The third electron miniband of a CdZnSe/ZnSe superlattice with six layers in 18.3 nm

At zero in-plane momentum, an electron's envelope u(z) has H = −(d/dz) p (d/dz) + V, with p = (38.1/m) meV nm² for a relative mass m. These model layers repeat without end:

layer | material | d (nm) | V (meV) | m
1 | ZnSe | 0.8 | 250 | 0.16
2 | Cd0.3Zn0.7Se | 4 | 0 | 0.14
3 | ZnSe | 1.5 | 250 | 0.16
4 | Cd0.3Zn0.7Se | 5 | 0 | 0.14
5 | ZnSe | 2 | 250 | 0.16
6 | Cd0.3Zn0.7Se | 5 | 0 | 0.14

Enclose miniband 3 for all Bloch vectors, in meV.

All bounds are rounded outwards (lower ones down, upper ones up). Widths, gaps and percentages come from the printed bounds.

A free (Neumann) cut lets u jump, so it can only lower the levels. A hard (Dirichlet) one forces u = 0, and can only raise them. Neither leaves any dependence on the Bloch vector. Cutting all six interfaces leaves boxes with levels V + p(jπ/d)², from j = 0 if free and j = 1 if hard. Here p ≈ 238.125, 272.14, 238.125, 272.14, 238.125, 272.14 and pπ²/d² ≈ 3672, 167.9, 1045, 107.4, 587.5, 107.4. Rounded outwards, the free levels start 0, 0, 0, 107 and the hard ones 108, 108, 168, 430.

Cutting through the middles of layers 1, 3 and 5 leaves three wells.

between layers | lowest free levels ≥ | lowest hard levels ≤
1 and 3 | 41.0, 196.4 | 101.3, 405.8
3 and 5 | 40.0, 158.4 | 62.1, 247.9
5 and 1 | 33.8, 151.6 | 67.8, 270.9

Sorted, these put miniband 3 in [41.0, 101.3] and miniband 4 above 151.6, which proves a gap between them.

Each level is certified by a count. A layer's solution with end values u and w gives ⟨H − E⟩ = a(u² + w²) − 2buw, where q = √(|E − V|/p), a = pq cot qd and b = pq/sin qd (hyperbolic if E < V). Adding these forms gives an exact Schur complement, a cyclic matrix in which neighbouring interfaces couple by −b (the last by +b if u is antiperiodic). So the levels below E number Σ ⌊qd/π⌋, over layers with E > V, plus that matrix's negative pivots (Wittrick–Williams).

By Floquet theory the bottom of miniband 3 is the third periodic level. At E = 73.8, with p and q unrounded in the later columns:

layer | E − V | q | qd | a | b
1 | −176.2 | 0.8602 | 0.688 | 343.22 | 275.40
2 | 73.8 | 0.5208 | 2.083 | −79.68 | 162.58
3 | −176.2 | 0.8602 | 1.290 | 238.40 | 121.97
4 | 73.8 | 0.5208 | 2.604 | −237.58 | 276.64
5 | −176.2 | 0.8602 | 1.720 | 218.40 | 75.76
6 | 73.8 | 0.5208 | 2.604 | −237.58 | 276.64

From the interface before layer 1, the diagonal is 105.64, 263.54, 158.72, 0.82, −19.18, −19.18 and the corner entry −276.64. These rounded entries have pivots 106, −454, 217, −67.8, 1110, 2.6, of the same signs as the exact ones, so the count is 0 + 2 = 2 and the bottom is above 73.8.

The top of miniband 3 is the third antiperiodic level. At E = 79.1:

layer | E − V | q | qd | a | b
1 | −170.9 | 0.8472 | 0.678 | 341.89 | 276.03
2 | 79.1 | 0.5391 | 2.157 | −97.33 | 176.07
3 | −170.9 | 0.8472 | 1.271 | 236.22 | 122.90
4 | 79.1 | 0.5391 | 2.696 | −306.89 | 340.16
5 | −170.9 | 0.8472 | 1.694 | 215.83 | 76.71
6 | 79.1 | 0.5391 | 2.696 | −306.89 | 340.16

From the interface before layer 1, the diagonal is 35.00, 244.56, 138.89, −70.67, −91.06, −91.06 and the corner entry 340.16. These rounded entries have pivots 35.0, −1932, 155, −168, 597, −1.5, of the same signs as the exact ones, so the count is 0 + 3 = 3 and the top is below 79.1.

Bisecting on the same count gives the levels for each choice of cut:

cut at | bottom ≥ | top ≤ | excess over the last row's width | time
every interface | 0 | 168 | 3143% | –
every barrier | 41.0 | 101.3 | 1064% | 0.5 s
middle of layer 1 only | 56.2 | 87.4 | 502% | 0.1 s on average
middle of layer 2 only | 71.6 | 163.3 | 1670% | –
middle of layer 3 only | 67.1 | 83.6 | 219% | –
middle of layer 4 only | 53 | 165 | 2062% | –
middle of layer 5 only | 73.40 | 79.40 | 16% | –
middle of layer 6 only | 55 | 165 | 2024% | –
no cut | 73.89 | 79.07 | – | 49 ms

The free cut in layer 1 loses about 18 at the bottom. Adding γu² just after it and subtracting γu² just before it changes nothing in the uncut crystal, but makes the bound 69.60 at γ = 200, 73.89 at γ = 400 and 68.78 at γ = 800 meV nm. These γ are chosen from the uncut crystal's edge state, as about half, once and twice its p(du/dz)/u ≈ 398 there.

With no cut, the bottom is also at most 73.90 and the top at least 79.06, so the width lies in [5.16, 5.18]. Miniband 2 ends in [52.73, 52.74], so the gap below lies in [21.15, 21.17]. Miniband 4 starts in [164.22, 164.23], so the gap above lies in [85.15, 85.17].